A ground-state bootstrap for a spin-½ chain with XIZ, ZIX, XYY and YYX terms

Each site n ∈ ℤ has a spin ½, with Pauli matrices Xₙ, Yₙ, Zₙ, and

H = Σₙ [−XₙZₙ₊₂ − ZₙXₙ₊₂ + 1.5 (XₙYₙ₊₁Yₙ₊₂ + YₙYₙ₊₁Xₙ₊₂)].

Without a trial state, bound ⟨XₙXₙ₊₂⟩ and the energy per site, e, in every translation-invariant ground state.

Bounds are rounded outwards (lower ones down, upper ones up). Widths and percentages come from the printed bounds.

A ground state is stationary and no local operator A can lower its energy, so ⟨[H, A]⟩ = 0 and ⟨A†[H, A]⟩ ≥ 0. Here

[H, Xₙ] = 2i(−Xₙ₋₂Yₙ − YₙXₙ₊₂ − 1.5Xₙ₋₂Yₙ₋₁Zₙ − 1.5Xₙ₋₁ZₙYₙ₊₁ − 1.5Yₙ₋₁ZₙXₙ₊₁ − 1.5ZₙYₙ₊₁Xₙ₊₂),
[H, Yₙ] = 2i(Xₙ₋₂Xₙ − Zₙ₋₂Zₙ + XₙXₙ₊₂ − ZₙZₙ₊₂ + 1.5Yₙ₋₂Yₙ₋₁Zₙ + 1.5ZₙYₙ₊₁Yₙ₊₂),
[H, Zₙ] = 2i(Zₙ₋₂Yₙ + YₙZₙ₊₂ + 1.5Xₙ₋₂Yₙ₋₁Xₙ − 1.5Yₙ₋₂Yₙ₋₁Yₙ + 1.5Xₙ₋₁XₙYₙ₊₁ + 1.5Yₙ₋₁XₙXₙ₊₁ + 1.5XₙYₙ₊₁Xₙ₊₂ − 1.5YₙYₙ₊₁Yₙ₊₂).

A semidefinite program over locally translation-invariant density matrices on four spins gives only ⟨XₙXₙ₊₂⟩ ≥ −1. Each line adds one equation, or the real part of one inequality, rescaled and with its strings translated to the origin. It was picked for its gain and brevity, from up to 12 violated ones tried at that step. Its value at the previous optimum and the program's new bound follow.
- A = 2X₂ − Z₂ − iY₁X₂: ⟨6X₁ + 8X₁X₃ + 8X₁Z₃ + 8Z₁X₃ − 18X₁Y₂Y₃ − 21Y₁Y₂X₃ − 6Z₁Y₂Y₃ + 3Y₁Y₃X₄⟩ ≥ 0 (was −8.00), and now ⟨XₙXₙ₊₂⟩ ≥ −0.977.
- A = Y₁: ⟨4X₁X₃ − 4Z₁Z₃ + 3Y₁Y₂Z₃ + 3Z₁Y₂Y₃⟩ = 0 (was −3.84), and now ⟨XₙXₙ₊₂⟩ ≥ −0.837.
- A = X₁Z₂ + Z₁X₂ − 2Z₁Z₂: ⟨8X₁X₃ + 12X₁Z₃ + 12Z₁X₃ + 8Z₁Z₃ − 18X₁Y₂Y₃ − 18Y₁Y₂X₃ − 3X₁Y₂Y₄ − 3Y₁Y₃X₄⟩ ≥ 0 (was −8.00), and now ⟨XₙXₙ₊₂⟩ ≥ −0.765.
- A = X₁X₂ − Z₁X₂ + Z₁Z₂: ⟨8X₁X₃ + 12X₁Z₃ + 12Z₁X₃ + 8Z₁Z₃ − 15X₁Y₂Y₃ − 21Y₁Y₂X₃ + 6X₁Y₂Y₄ + 6Y₁Y₃X₄⟩ ≥ 0 (was −6.52), and now ⟨XₙXₙ₊₂⟩ ≥ −0.730.

Starting afresh from ⟨XₙXₙ₊₂⟩ ≤ 1:
- A = 2X₂ + Z₂ + iY₁X₂: ⟨6X₁ − 8X₁X₃ + 8X₁Z₃ + 8Z₁X₃ − 18X₁Y₂Y₃ − 21Y₁Y₂X₃ + 6Z₁Y₂Y₃ + 3Y₁Y₃X₄⟩ ≥ 0 (was −8.00), and now ⟨XₙXₙ₊₂⟩ ≤ 0.999.
- A = Y₁: ⟨4X₁X₃ − 4Z₁Z₃ + 3Y₁Y₂Z₃ + 3Z₁Y₂Y₃⟩ = 0 (was 5.60), and now ⟨XₙXₙ₊₂⟩ ≤ 0.892.
- A = 2X₁X₂ + 2Z₁X₂ + Z₁Z₂: ⟨4X₁X₃ − 6X₁Z₃ − 6Z₁X₃ + 4Z₁Z₃ + 7X₁Y₂Y₃ + 11Y₁Y₂X₃ − Y₁Y₂Z₃ + Z₁Y₂Y₃ − 2X₁Y₂Y₄ − 2Y₁Y₃X₄⟩ ≤ 0 (was 5.68), and now ⟨XₙXₙ₊₂⟩ ≤ 0.846.
- A = 2X₁X₂ + X₁Z₂ + Z₁X₂: ⟨8X₁X₃ − 12X₁Z₃ − 12Z₁X₃ + 8Z₁Z₃ + 18X₁Y₂Y₃ + 18Y₁Y₂X₃ + 3X₁Y₂Y₄ + 3Y₁Y₃X₄⟩ ≤ 0 (was 6.71), and now ⟨XₙXₙ₊₂⟩ ≤ 0.812.

Starting afresh from e ≤ 2.725:
- A = Y₁Y₂: ⟨4X₁Z₃ + 4Z₁X₃ − 3X₁Y₂Y₃ − 3Y₁Y₂X₃⟩ ≥ 0 (was −8.08), and now e ≤ 0.886.
- A = X₁ + 2Z₁: ⟨4X₁X₃ − 5X₁Z₃ − 5Z₁X₃ + 4Z₁Z₃ + 21X₁Y₂Y₃ + 21Y₁Y₂X₃ − 3Y₁Y₂Z₃ − 3Z₁Y₂Y₃⟩ ≤ 0 (was 23.27), and now e ≤ 0.235.
- A = X₁ − 2Z₁: ⟨4X₁X₃ + 5X₁Z₃ + 5Z₁X₃ + 4Z₁Z₃ − 21X₁Y₂Y₃ − 21Y₁Y₂X₃ − 3Y₁Y₂Z₃ − 3Z₁Y₂Y₃⟩ ≥ 0 (was −10.78), and now e ≤ 0.001.

The state may be averaged over complex conjugation and over the Pauli strings that commute with H, which settles many equations. With the remaining ones that fit the window (for single strings A within it), and the inequalities of all A on k adjacent spins, the bounds are as follows. Widths are those of e, relative to the estimate |e| ≈ 1.89868 from the trial state below.

spins | k | equations | ⟨XₙXₙ₊₂⟩ | e | width / |e| | time
3 | 1 | 1 | −0.789 to 0.966 | −3.606 to 0.001 | 190% | 0.06 s
4 | 2 | 5 | −0.624 to 0.666 | −2.725 to 0.001 | 144% | 0.1 s
5 | 3 | 22 | −0.433 to 0.417 | −2.0913 to −0.818 | 67% | 2 s
6 | 3 | 92 | −0.395 to 0.385 | −2.082 to −0.825 | 66% | 24 s

A matrix-product state of bond dimension 32 has ⟨XₙXₙ₊₂⟩ = 0.1128 and proves e ≤ −1.89868. On five spins:

conditions | ⟨XₙXₙ₊₂⟩
equations only | −0.718 to 0.752
equations, k = 1 | −0.631 to 0.682
equations, k = 2 | −0.582 to 0.612
equations, k = 3 | −0.433 to 0.417
e ≤ −1.89868 only | −0.343 to 0.454
equations, k = 3, e ≤ −1.89868 | −0.240 to 0.302

On five spins positivity alone gives e ≥ −2.0930, and commutators raise that to −2.0913, closing about 0.9% of its gap to −1.89868. Without a trial state, the best bounds are −0.395 ≤ ⟨XₙXₙ₊₂⟩ ≤ 0.385 and −2.082 ≤ e ≤ −0.825. They come from the first table's row for six spins. The programs' certificates are not printed.